The best shape of cluster for the attractive Hubbard model on the stacked kagome lattice at n = 5/3

Spin-½ electrons move on an infinite three-dimensional lattice with sites A, B and C in each cell. Each cell's bonds, with the far end's cell offset in brackets, are of two types:
  α: A–B, A–C, B–C, B–A(1,0,0), C–A(0,1,0), B–C(1,−1,0), with t = 1
  β (between layers): A–A(0,0,1), B–B(0,0,1), C–C(0,0,1), with t = 0.25
Each site has six bonds.

  H = −Σ_bonds t T_ij + Σ_sites U d_i,

with T_ij = Σ_σ (c†_iσ c_jσ + h.c.), n_i = n_i↑ + n_i↓ and d_i = n_i↑ n_i↓. Here U = −3. There are n = 5/3 electrons per site, or 5 per cell, and e is the ground-state energy per site.

Which of these clusters of four sites gives the highest lower bound on e? Sites are named by position, so B100 is site B of cell (1,0,0).
  (a) A000 B000 A001 A002
  (b) A000 A001 B001 B002
  (c) A000 A001 B001 A002
  (d) A010 B010 A011 C100
  (e) A010 B010 B011 C100
  (f) A000 B000 A001 C001
  (g) A000 B000 A001 B001
  (h) A000 B000 C000 A001

Bounds are rounded outwards (lower ones down, upper ones up), and a tiny safety margin can shift even round values. Gaps come from the printed numbers.

Averaging a ground state over the lattice's symmetries keeps its energy and gives equivalent terms equal means. All sites are equivalent. So if a cluster operator h has the same total coefficient, for each type of term, as one cell of H − μ Σ n_i, then 3e − 5μ = ⟨h⟩, which is at least the lowest level λ of h over all sectors of particle number and Sᶻ. Each bound has its own best μ, and a cluster's means refer to a mixture of the lowest states of h with the right density. A cell has six α bonds and three β bonds, so with the sites numbered as listed, equal weights are:
cluster | bonds | shape | weight of a bond (α, β) | of a site
(a) | α 12, β 13 34 | path | 6, 3/2 | 3/4
(b) | α 23, β 12 34 | path | 6, 3/2 | 3/4
(c) | α 23, β 12 24 | star | 6, 3/2 | 3/4
(d) | α 12 24, β 13 | path | 3, 3 | 3/4
(e) | α 12 24, β 23 | star | 3, 3 | 3/4
(f) | α 12 34, β 13 | path | 3, 3 | 3/4
(g) | α 12 34, β 13 24 | 4-ring | 3, 3/2 | 3/4
(h) | α 12 13 23, β 14 | triangle, one dangling site | 2, 3 | 3/4

Upper bounds come from trial states. Uncorrelated sites, filled at random so as to minimize just the on-site terms, have energy −2.5. A BCS state (on-site pair amplitudes up to 0.26) gives e ≤ −2.9368. Separate rods holding 16/27 of the bonds, in matrix-product states of bond dimension 50, give e ≤ −2.8970. A gap is the distance from a lower bound to −2.9368, relative to the energy −2.5 + 2.9368 = 0.4368 gained over the uncorrelated sites.

Each bound is at its best μ. N lists the particle numbers in one optimal mixture, with uncertified probabilities.
cluster | equal weights | optimized weights | gap | N | seconds
(a) | −4.9328 | −3.6985 | 174% | 6 (0.62), 7 (0.10), 8 (0.28) | 0.1
(b) | −4.9371 | −3.6850 | 171% | 6 (0.67), 8 (0.33) | <0.1
(c) | −4.9371 | −3.6850 | 171% | 6 (0.67), 8 (0.33) | 0.1
(d) | −4.1070 | −3.6545 | 164% | 6 (0.67), 8 (0.33) | 0.1
(e) | −4.1211 | −3.6528 | 164% | 6 (0.67), 8 (0.33) | 0.1
(f) | −3.6963 | −3.6850 | 171% | 6 (0.67), 8 (0.33) | <0.1
(g) | −3.6850 | −3.6850 | 171% | 6 (0.67), 8 (0.33) | <0.1
(h) | −3.2708 | −3.1118 | 40% | 6 (0.665), 8 (0.331), others (0.004) | 0.1

Cluster (h) is best either way.

The weights of (a), at μ = 2.1, round to
  h = −6 T_12 − 0.67 T_13 − 0.08 T_34 − 5.76 d_1 − 3.26 d_2 − 0.03 d_3 + 0.05 d_4 − 2.46 n_1 − 3.37 n_2 − 0.39 n_3 − 0.08 n_4.
With 0, 1, 2, … electrons the lowest levels are about 0.00, −8.96, −20.34, −20.87, −21.48, −21.556, −21.593, −21.595, −21.600. The proved minimum gives e ≥ [−21.6001 + 2.1 × 5]/3 ≥ −3.7001. A separate certificate, not shown, has less rounded coefficients, and its own minimum over all particle numbers gives −3.6985.

The weights of (e), at μ = 1.96, round to
  h = −6(T_12 + T_24)/2 − 0.75 T_23 − 3.52(d_1 + d_4)/2 − 5.85 d_2 + 0.37 d_3 − 2.89(n_1 + n_4)/2 − 2.26 n_2 − 0.73 n_3.
The levels are about 0.00, −6.17, −15.00, −16.70, −19.34, −20.16, −20.757, −20.66, −20.760. The proved minimum gives e ≥ [−20.7601 + 1.96 × 5]/3 ≥ −3.6534. A separate certificate with less rounded coefficients gives −3.6528.

For (h), at μ = 0.34, h is the sum over rows of the coefficient times the average of the operators.
operators | equal share | mean at equal shares (uncertified) | optimized coefficient, rounded
T_ij on α bonds, total −6:
  T_12, T_13 | 2/3 | 0.57 | −4.31
  T_23 | 1/3 | 0.14 | −1.69
d_i, total −9:
  d_1 | 1/4 | 0.60 | −8.42
  d_2, d_3 | 1/2 | 0.78 | −0.98
  d_4 | 1/4 | 0.97 | 0.4
n_i, total −1.02:
  n_1 | 1/4 | 1.37 | 2.28
  n_2, n_3 | 1/2 | 1.67 | −2.73
  n_4 | 1/4 | 1.97 | −0.57
The terms that leave no choice add −0.75 T_14.
The levels are about 0.00, −4.46, −9.72, −10.45, −11.006, −10.97, −11.033, −11.031, −11.040. The proved minimum gives e ≥ [−11.0401 + 0.34 × 5]/3 ≥ −3.1134. A separate certificate with less rounded coefficients gives −3.1118. Equal weights let ⟨n_4⟩ exceed ⟨n_1⟩ by 0.60, and the optimum brings both to about 1.67.

The gap 0.1750 of (h) splits among the terms of H by the difference of their uncertified means:
term | coefficient per site | mean in the bound | in the best trial state | part of the gap
T_ij on α bonds | −2 | 0.32078 | 0.29897 | 0.0436
T_ij on β bonds | −0.25 | 0.54360 | 0.21692 | 0.0817
d_i | −3 | 0.77811 | 0.76156 | 0.0497

Two shapes can share H, each adding its own λ. Pairing (h) with (a), (b), (c), (d), (e), (f) or (g) gains nothing at this precision.

Result: −3.1118 ≤ e ≤ −2.9368, a gap of 40%. The lower bound comes from the separate certificate for cluster (h).

With U tripled, the optimized bounds become (a) −8.3167, (b) −8.3070, (c) −8.3066, (d) −8.1845, (e) −8.1691, (f) −8.3070, (g) −8.3070 and (h) −7.8879, so the lead is unchanged.